Building Bazley's bound for ¹A₁′, ³E′ and ¹E′ in two electrons on six charges 1/3 (triangle with its midpoints, R = 5 bohr)

Two electrons move in the continuum around fixed point charges: X(1), X(2) and X(3) form an equilateral triangle of side 2R, and X(4), X(5) and X(6) are the midpoints of the sides opposite them, in that order, where R = 5. In atomic units Ĥ = h₁ + h₂ + 1/r₁₂, with h = −∇²/2 − (1/3)/r_X(1) − (1/3)/r_X(2) − (1/3)/r_X(3) − (1/3)/r_X(4) − (1/3)/r_X(5) − (1/3)/r_X(6). Energies omit the Coulomb energy among the centres, 9·(1/9)/5 + 3·(1/9)/8.66 + 3·(1/9)/10 ≈ 0.272. The point group is D3h, with X(1) at (5.77, 0, 0) and X(4) at (−2.89, 0, 0) and the others placed by symmetry. In each of the sectors ¹A₁′ (totally symmetric), ³E′ (transforming like x) and ¹E′, the levels are E₀ ≤ E₁ ≤ …, with each multiplet counted once. Which configurations carry the lower bound on E₀?

Bounds are rounded outwards (lower ones down, upper ones up), and M's diagonal is rounded up with a margin. Gaps and percentages come from the printed numbers.

The states of h below −0.094 are counted by the eigenvalues above 1 of its Birman–Schwinger kernel. Expanding that in 1224 Sturmians, with a bound on the rest, shows that eigenvalue number 29 is at most 0.973, so there are only 28: 6×a₁′ + 6×e′ + 3×a₂″ + 3×e″ + a₂′. Gaussian orbitals |i⟩ approximate those, and 2×a₁′ + e′ + e″ more, marked °, allow for correlation. Bounds on their residuals prove h ≥ Σ eᵢ|i⟩⟨i| − 0.094(1 − P), where P projects on all 34. These are the main ones used below, with their radius about the centre of charge, their mean inverse distance from each kind of centre (which shows where they sit) and their e:

orbital | √⟨r²⟩ | ⟨1/r_X(1)⟩ | ⟨1/r_X(4)⟩ | e
1a₁′ | 3.85 | 0.18 | 0.30 | −0.3890
1e′ | 5.21 | 0.20 | 0.24 | −0.3051
1a₂″ | 5.74 | 0.14 | 0.19 | −0.2353
2a₁′ | 6.92 | 0.19 | 0.18 | −0.2265
2e′ | 6.4 | 0.19 | 0.21 | −0.2218
1e″ | 7.7 | 0.13 | 0.15 | −0.1721
3a₁′ | 8.1 | 0.13 | 0.14 | −0.1704
3e′ | 9.5 | 0.12 | 0.14 | −0.1598
2a₂″ | 11 | 0.10 | 0.12 | −0.1355
5a₁′ | 12 | 0.10 | 0.11 | −0.1228
7a₁′° | 8.3 | 0.16 | 0.22 | −0.0793

Without repulsion a configuration has its bare energy, the sum of its e. A state with an electron outside P is only known to lie above −0.3890 − 0.094 = −0.4830, a ceiling on every bound from these orbitals. Bazley's projection restores part of the repulsion: by Cauchy–Schwarz, 1/r₁₂ is at least the operator that is (Q r₁₂ Q)⁻¹ on a set Q of configurations and 0 elsewhere, so that replacement lowers every level. A bound is set either by an eigenvalue of the matrix inside Q or by something left outside. Q starts from the lowest configuration. Each later step adds the lowest one outside if that holds the bound down, and otherwise the one that gains most at that step. The first few give a certificate: with their bare energies D on a diagonal and a rounded matrix M ≥ Q r₁₂ Q, completing squares in D + M⁻¹ − x leaves as many negative ones as there are eigenvalues below x. That is done with the exact M⁻¹ and shown rounded, without terms under 0.0005, and rounding M and x can leave it a little below the table's row for the same configurations. The conclusions use each table's last row, and not these short certificates.

¹A₁′ has 8·9/2 (a₁′⊗a₁′) + 7·8/2 (e′⊗e′) + 3·4/2 (a₂″⊗a₂″) + 4·5/2 (e″⊗e″) + 1·2/2 (a₂′⊗a₂′) = 81 configurations. From above, 128 correlated Gaussians give −0.5804, which leaves 0.1976 to recover from bare (1a₁′)².

added to Q | its bare energy | bound set by | E₀ ≥ | recovered
(1a₁′)² | −0.3890 − 0.3890 = −0.7780 | 1a₁′ 2a₁′ | −0.6155 | 82.2%
1a₁′ 2a₁′ | −0.3890 − 0.2265 = −0.6155 | (1e′)² | −0.6102 | 84.9%
(1e′)² | −0.3051 − 0.3051 = −0.6102 | Q's matrix | −0.5831 | 98.6%
(1a₂″)² | −0.2353 − 0.2353 = −0.4706 | Q's matrix | −0.5826 | 98.9%
1a₂″ 2a₂″ | −0.2353 − 0.1355 = −0.3708 | Q's matrix | −0.5825 | 98.9%
1a₁′ 7a₁′° | −0.3890 − 0.0793 = −0.4683 | Q's matrix | −0.5824 | 99.0%
1a₁′ 3a₁′ | −0.3890 − 0.1704 = −0.5594 | Q's matrix | −0.5823 | 99.0%
all 81 |  | Q's matrix | −0.5818 | 99.3%

For the first four, with x = −0.584:

rows of M | rows of M⁻¹, to four decimals | diagonal of D + M⁻¹ − x
5.00  −1.35  1.36  −0.48 | 0.2210  0.0337  −0.0390  0.0140 | 0.0270
−1.35  7.14  −1.43  0.15 | 0.0337  0.1517  0.0263  −0.0012 | 0.1202
1.36  −1.43  6.51  0.09 | −0.0390  0.0263  0.1676  −0.0051 | 0.1414
−0.48  0.15  0.09  7.45 | 0.0140  −0.0012  −0.0051  0.1352 | 0.2486

The quadratic form is about 0.249(v₄ + 0.056v₁ − 0.005v₂ − 0.020v₃)² + 0.141(v₃ − 0.274v₁ + 0.186v₂)² + 0.115(v₂ + 0.355v₁)² + 0.0011v₁². Outside Q nothing is below 1a₁′ 3a₁′ at −0.5594, so E₀ ≥ −0.584, against the table's −0.5826. Ignoring everything outside Q, (1a₁′)² alone, with its own ⟨r₁₂⟩, would give the false −0.7780 + 1/4.984 ≈ −0.577. Using only M's diagonal would give −0.578, which is 0.0024 above the upper bound.

³E′ has 8·7 (a₁′⊗e′) + 7·6/2 (e′⊗e′) + 7·1 (e′⊗a₂′) + 3·4 (a₂″⊗e″) + 4·3/2 (e″⊗e″) = 102 configurations. From above, 128 correlated Gaussians give −0.5473, which leaves 0.1468 to recover from bare 1a₁′ 1e′.

added to Q | its bare energy | bound set by | E₀ ≥ | recovered
1a₁′ 1e′ | −0.3890 − 0.3051 = −0.6941 | 1a₁′ 2e′ | −0.6108 | 56.7%
1a₁′ 2e′ | −0.3890 − 0.2218 = −0.6108 | Q's matrix | −0.5504 | 97.9%
1e′ 2a₁′ | −0.3051 − 0.2265 = −0.5316 | Q's matrix | −0.5497 | 98.4%
1e′ 2e′ | −0.3051 − 0.2218 = −0.5269 | Q's matrix | −0.5493 | 98.6%
1a₂″ 1e″ | −0.2353 − 0.1721 = −0.4074 | Q's matrix | −0.5491 | 98.8%
1e′ 5a₁′ | −0.3051 − 0.1228 = −0.4279 | Q's matrix | −0.5490 | 98.8%
1e′ 7a₁′° | −0.3051 − 0.0793 = −0.3844 | Q's matrix | −0.5489 | 98.9%
all 102 |  | Q's matrix | −0.5483 | 99.3%

For the first three, with x = −0.551:

rows of M | rows of M⁻¹, to four decimals | diagonal of D + M⁻¹ − x
6.95  −0.42  −1.48 | 0.1497  0.0072  0.0253 | 0.0066
−0.42  7.06  0.49 | 0.0072  0.1425  −0.0069 | 0.0827
−1.48  0.49  8.63 | 0.0253  −0.0069  0.1206 | 0.1400

The quadratic form is about 0.140(v₃ + 0.180v₁ − 0.049v₂)² + 0.0824(v₂ + 0.102v₁)² + 0.0012v₁². Outside Q nothing is below 1a₁′ 3e′ at −0.5488, so E₀ ≥ −0.551, against the table's −0.5497.

¹E′ has 8·7 (a₁′⊗e′) + 7·8/2 (e′⊗e′) + 7·1 (e′⊗a₂′) + 3·4 (a₂″⊗e″) + 4·5/2 (e″⊗e″) = 113 configurations. From above, 128 correlated Gaussians give −0.5087, which leaves 0.1854 to recover from bare 1a₁′ 1e′.

added to Q | its bare energy | bound set by | E₀ ≥ | recovered
1a₁′ 1e′ | −0.3890 − 0.3051 = −0.6941 | 1a₁′ 2e′ | −0.6108 | 44.9%
1a₁′ 2e′ | −0.3890 − 0.2218 = −0.6108 | (1e′)² | −0.6102 | 45.3%
(1e′)² | −0.3051 − 0.3051 = −0.6102 | 1a₁′ 3e′ | −0.5488 | 78.4%
1a₁′ 3e′ | −0.3890 − 0.1598 = −0.5488 | 1e′ 2a₁′ | −0.5316 | 87.6%
1e′ 2a₁′ | −0.3051 − 0.2265 = −0.5316 | 1e′ 2e′ | −0.5269 | 90.2%
1e′ 2e′ | −0.3051 − 0.2218 = −0.5269 | Q's matrix | −0.5109 | 98.8%
1a₂″ 1e″ | −0.2353 − 0.1721 = −0.4074 | Q's matrix | −0.5107 | 98.9%
2a₁′ 2e′ | −0.2265 − 0.2218 = −0.4483 | Q's matrix | −0.5105 | 99.0%
1e′ 3a₁′ | −0.3051 − 0.1704 = −0.4755 | Q's matrix | −0.5104 | 99.1%
all 113 |  | Q's matrix | −0.5098 | 99.4%

For the first five, with x = −0.511:

rows of M | rows of M⁻¹, to four decimals | diagonal of D + M⁻¹ − x
5.03  −0.64  0.35  −1.27  −0.05 | 0.2090  0.0189  −0.0067  0.0289  0.0067 | 0.0259
−0.64  6.84  −1.63  −0.06  −0.68 | 0.0189  0.1588  0.0381  0.0046  0.0176 | 0.0590
0.35  −1.63  6.78  0.20  −0.40 | −0.0067  0.0381  0.1578  −0.0028  0.0118 | 0.0586
−1.27  −0.06  0.20  9.50  −0.99 | 0.0289  0.0046  −0.0028  0.1108  0.0155 | 0.0730
−0.05  −0.68  −0.40  −0.99  7.30 | 0.0067  0.0176  0.0118  0.0155  0.1414 | 0.1208

The quadratic form is about 0.121(v₅ + 0.056v₁ + 0.146v₂ + 0.097v₃ + 0.128v₄)² + 0.0710(v₄ + 0.395v₁ + 0.032v₂ − 0.060v₃)² + 0.0572(v₃ − 0.099v₁ + 0.639v₂)² + 0.0330(v₂ + 0.624v₁)² + 0.0011v₁². Outside Q nothing is below 1e′ 2e′ at −0.5269, so E₀ ≥ −0.5269. Ignoring everything outside Q, 1a₁′ 1e′ alone, with its own ⟨r₁₂⟩, would give the false −0.6941 + 1/5.018 ≈ −0.495.

Taking out of the full Q every configuration with an orbital of one symmetry lowers the bounds by:

orbitals | ¹A₁′ | ³E′ | ¹E′
a₁′ | 0.1962 (to bare (1a₁′)²) | 0.1458 (to bare 1a₁′ 1e′) | 0.1843 (to bare 1a₁′ 1e′)
e′ | 0.0284 (to bare (1e′)²) | 0.1458 (to bare 1a₁′ 1e′) | 0.1843 (to bare 1a₁′ 1e′)
a₂″ | 0.0005 | 0.0002 | 0.0004
e″ | under 0.0001 | 0.0002 | 0.0004
a₂′ | under 0.0001 | under 0.0001 | 0.0001

The full bounds took 18 s. In the vector that attains each (uncertified), the slack comes from the projected repulsion and from replacing h by e. Those two parts reach from the unrounded bound up to that vector's own true energy, and so need not add up to the gap to the Gaussians' upper bound. That gap is also given relative to the ionization energy (the ion's ground energy, from a separate trial function, less this level's upper bound: −0.389 + 0.580 = 0.191 for ¹A₁′, −0.389 + 0.547 = 0.158 for ³E′, −0.389 + 0.508 = 0.119 for ¹E′).

sector | leading weights | true − projected repulsion | ⟨h₁ + h₂⟩ − bare | gap
¹A₁′ | (1a₁′)² 0.777, 1a₁′ 2a₁′ 0.111, (1e′)² 0.100 | 0.1605 − 0.1585 = 0.0020 | 0.0003 | 0.0014 (0.73%)
³E′ | 1a₁′ 1e′ 0.910, 1e′ 2a₁′ 0.036, 1a₁′ 3e′ 0.022 | 0.1330 − 0.1320 = 0.0010 | 0.0003 | 0.0010 (0.63%)
¹E′ | 1a₁′ 1e′ 0.531, 1a₁′ 2e′ 0.201, (1e′)² 0.129 | 0.1360 − 0.1343 = 0.0017 | 0.0003 | 0.0011 (0.92%)